Temple's inequality for a sech-type well in three-dimensional hyperbolic space

(a) A particle in three-dimensional hyperbolic space of curvature −1 has H = −∇² + V with V = −4 sech²r − sech⁴r (ħ²/2m = 1), where r is the distance from a fixed point. E₀ is its lowest energy. Enclose E₀ from the mean and variance of H in simple states, with a proved bound on the next level.
(b) As in (a), with V = −4 sech²r − 4 sech⁴r.
(c) As in (a), with V = −4 sech²r − 16 sech⁴r.

Bounds are rounded outwards (lower ones down, upper ones up), and energy variances are rounded up. Gaps and percentages come from the rounded numbers as printed.

(a) The ground state has no node, so work among radial states. Here ∇²ψ = ψ″ + 2ψ′ coth r, with weight sinh²r. Put y = sech²r ∈ (0, 1], so that y′ = −2y tanh r, tanh²r = 1 − y and V = −4y − y².

Let E₁ be the bottom of the rest of the spectrum in this sector. The Pöschl–Teller potential V₀ = −12y has levels eₙ = 1 − (2 − 2n)² for n < 1, and a continuum from 1. Since
  V − V₀ = 8y − y² = y(8 − y) ≥ 0
min–max gives E₁ ≥ 1.

If E₁ ≥ ρ, then (H − E₀)(H − ρ) ≥ 0, so a state of mean energy η < ρ and variance σ² gives Temple's bounds η − σ²/(ρ − η) ≤ E₀ ≤ η. Take ρ = 1.

For ψ = φ = (sech r)^(7/4), (H − 7/16)ψ = (13y/16 − y²)φ. Averaging over the normalized φ², ⟨yⁿ⁺¹⟩/⟨yⁿ⟩ = (4n + 3)/(4n + 9), so ⟨y⟩ = 1/3, ⟨y²⟩ = 7/39, ⟨y³⟩ = 77/663 and ⟨y⁴⟩ = 55/663. Then
  (ψ, (H − 7/16)ψ) = ⟨13y/16 − y²⟩ = 13/48 − 7/39 = 19/208
  ‖(H − 7/16)ψ‖² = ⟨169y²/256 − 13y³/8 + y⁴⟩ = 91/768 − 77/408 + 55/663 = 127/9984
so η = 7/16 + 19/208 = 55/104 and σ² = 127/9984 − (19/208)² = 71/16224. Thus E₀ ≥ 55/104 − (71/16224)/(1 − 55/104) = 611/1176 > 0.5195.

So 0.5195 ≤ E₀ ≤ 0.5289, a gap of 2.0% of the binding energy (0.472 below the continuum at 1). Numerically (uncertified) E₀ ≈ 0.52770. On the same scale the lower bound misses it by 1.7%, and the upper by 0.25%. Weinstein's η − σ, which is first order in σ, gives only E₀ ≥ 0.4626 for this state.

(b) Put y = sech²r ∈ (0, 1], so that y′ = −2y tanh r, tanh²r = 1 − y and V = −4y − 4y².

The Pöschl–Teller potential V₀ = −12y has levels eₙ = 1 − (2 − 2n)² for n < 1, and a continuum from 1. Since
  V − V₀ = 8y − 4y² = y(8 − 4y) ≥ 0
min–max gives E₁ ≥ 1.

Take ρ = 1.

For ψ = φ = (sech r)^(7/3), (H + 7/9)ψ = (34y/9 − 4y²)φ. Averaging over the normalized φ², ⟨yⁿ⁺¹⟩/⟨yⁿ⟩ = 2(3n + 4)/(6n + 17), so ⟨y⟩ = 8/17, ⟨y²⟩ = 112/391, ⟨y³⟩ = 2240/11339 and ⟨y⁴⟩ = 1664/11339. Then
  (ψ, (H + 7/9)ψ) = ⟨34y/9 − 4y²⟩ = 16/9 − 448/391 = 2224/3519
  ‖(H + 7/9)ψ‖² = ⟨1156y²/81 − 272y³/9 + 16y⁴⟩ = 7616/1863 − 35840/6003 + 26624/11339 = 427712/918459
so η = −7/9 + 2224/3519 = −57/391 and σ² = 427712/918459 − (2224/3519)² < 0.0663. Thus E₀ ≥ −57/391 − 0.0663/(1 + 57/391) > −0.204.

So −0.204 ≤ E₀ ≤ −0.145, a gap of 5.1% of the binding energy (1.16 below the continuum at 1). Numerically (uncertified) E₀ ≈ −0.1554. On the same scale the lower bound misses it by 4.2%, and the upper by 0.90%. Weinstein's η − σ, which is first order in σ, gives only E₀ ≥ −0.404 for this state.

(c) Put y = sech²r ∈ (0, 1], so that y′ = −2y tanh r, tanh²r = 1 − y and V = −4y − 16y².

The Pöschl–Teller potential V₀ = −20y has levels eₙ = 1 − (3 − 2n)² for n < 3/2, and a continuum from 1. Since
  V − V₀ = 16y − 16y² = 16y(1 − y) ≥ 0
min–max gives E₁ ≥ 0.

Take ρ = 0.

For ψ = φ = (sech r)^(9/2), (H + 45/4)ψ = (83y/4 − 16y²)φ. Averaging over the normalized φ², ⟨yⁿ⁺¹⟩/⟨yⁿ⟩ = (2n + 7)/(2(n + 5)), so ⟨y⟩ = 7/10, ⟨y²⟩ = 21/40, ⟨y³⟩ = 33/80 and ⟨y⁴⟩ = 429/1280. Then
  (ψ, (H + 45/4)ψ) = ⟨83y/4 − 16y²⟩ = 581/40 − 42/5 = 49/8
  ‖(H + 45/4)ψ‖² = ⟨6889y²/16 − 664y³ + 256y⁴⟩ = 144669/640 − 2739/10 + 429/5 = 4857/128
so η = −45/4 + 49/8 = −41/8 and σ² = 4857/128 − (49/8)² = 55/128. Thus E₀ ≥ −41/8 − (55/128)/(41/8) = −3417/656 > −5.2089.

For ψ = (1 + 4y/3)φ with φ = (sech r)^(7/2), (H + 5)ψ = (−1/4 − 29y/4 + 79y²/3 − 64y³/3)φ. Averaging over the normalized φ², ⟨yⁿ⁺¹⟩/⟨yⁿ⟩ = (2n + 5)/(2(n + 4)), so ⟨y⟩ = 5/8, ⟨y²⟩ = 7/16, ⟨y³⟩ = 21/64, ⟨y⁴⟩ = 33/128, ⟨y⁵⟩ = 429/2048 and ⟨y⁶⟩ = 715/4096. Then
  ‖ψ‖² = ⟨1 + 8y/3 + 16y²/9⟩ = 1 + 5/3 + 7/9 = 31/9
  (ψ, (H + 5)ψ) = ⟨−1/4 − 91y/12 + 50y²/3 + 124y³/9 − 256y⁴/9⟩ = −1/4 − 455/96 + 175/24 + 217/48 − 22/3 = −49/96
  ‖(H + 5)ψ‖² = ⟨1/16 + 29y/8 + 1891y²/48 − 2227y³/6 + 9025y⁴/9 − 10112y⁵/9 + 4096y⁶/9⟩ = 1/16 + 145/64 + 13237/768 − 15589/128 + 99275/384 − 11297/48 + 715/9 = 907/2304
so η = −5 + (−49/96)/(31/9) = −5107/992 and σ² = (907/2304)/(31/9) − (147/992)² < 0.0924. Thus E₀ ≥ −5107/992 − 0.0924/(5107/992) > −5.1662.

So −5.1662 ≤ E₀ ≤ −5.1481, a gap of 0.29% of the binding energy (6.15 below the continuum at 1). Numerically (uncertified) E₀ ≈ −5.15148. On the same scale the lower bounds −5.2089 and −5.1662 miss it by 0.93% and 0.24%, and the upper bounds −5.1250 and −5.1481 by 0.43% and 0.055%. Weinstein's η − σ, which is first order in σ, gives only E₀ ≥ −5.4522 for the last state.